The transverse-field Ising model on a centred wheel with 5 spokes, at Γ = 1

With Pauli matrices on 6 sites, H = C − Γ Σ Xᵢ and C = Σ J ZᵢZⱼ over 10 bonds:
J = −1 on 1–2, 1–5, 1–6, 2–3, 2–6, 3–4, 3–6, 4–5, 4–6, 5–6
Bound the lowest energy E₀.

Bounds are rounded outwards (lower ones down, upper ones up), and the values g(b) are rounded down before they are summed. Errors come from the printed bounds.

C is least, −10, in 2 configurations, such as all up. So −10 − 6×1 = −16 ≤ E₀ ≤ −10. Give each site half of its bonds' energy, of size at most ½Σ|J|. Xᵢ anticommutes with that, so E₀ ≥ −5×√(1² + 1.5²) − √(1² + 2.5²) ≥ −11.707.

No off-diagonal element is positive, so E₀ ≥ min Hψ/ψ over configurations, for any ψ > 0 (Barta). Take ψ = r^(C/2) with r = 0.656. If flipping site i raises C by 2bᵢ, then Hψ/ψ = Σ g(bᵢ) with g(b) = −b/2 − 0.656ᵇ, which is at least −2.622 at b = 5, −1.783 at 3, −1.156 at 1, −1.025 at −1, −2.043 at −3, −5.732 at −5. The worst configuration at each value of C:
C | configurations | down spins of the worst | Hψ/ψ
−10 | 2 | {} | g(5) + 5g(3) ≥ −11.537
−4 | 10 | {1} | 3g(3) + 2g(1) + g(−3) ≥ −9.704
−2 | 10 | {1,2} | g(3) + 3g(1) + 2g(−1) ≥ −7.301
0 | 12 | {1…5} | 5g(1) + g(−5) ≥ −11.512
2 | 20 | {1,3} | 3g(1) + g(−1) + 2g(−3) ≥ −8.579
4 | 10 | {1,2,4} | 5g(−1) + g(−3) ≥ −7.168
So Barta's bound is E₀ ≥ −11.537.

The eigenvector certifies −10.95184 ≤ E₀ ≤ −10.95183. It has mean X ≈ 0.33, and weight ≈ 0.85 on the 2 minima of C. Optimized Barta and Rayleigh bounds, with sizes counted after symmetry, and errors from that upper end relative to the 0.95183 that it gains below −10:
  log ψ ∝ C (1 parameter): −11.531 (61%) and −10.844 (11%)
  a weight per bond (2 parameters): −11.193 (25%) and −10.852 (10%)
  + ZᵢZⱼ at distance 2 (3 parameters): −11.042 (9.5%) and −10.915 (3.9%)
  + any function of each bᵢ (7 parameters): −10.95184 (<0.01%) and −10.95183 (<0.01%)
Minimizing ⟨H⟩ subject only to ⟨O†O⟩ ≥ 0 needs no enumeration. It gives −11.128 (19%; 11 moments) with O spanned by 1 and single Paulis, −11.128 (19%; 19 moments) with bond ZZ too and −10.9600 (0.86%; 76 moments) with all bond strings.

The two simple lower bounds at other fields, each retuned:
Γ | anticommutation ≥ | r | Barta ≥ | E₀ ≤
0.25 | −10.12 | 0.49 | −10.16 | −10.05
3 | −20.68 | 0.8345 | −19.94 | −19.16
10 | −60.87 | 0.949 | −60.45 | −60.27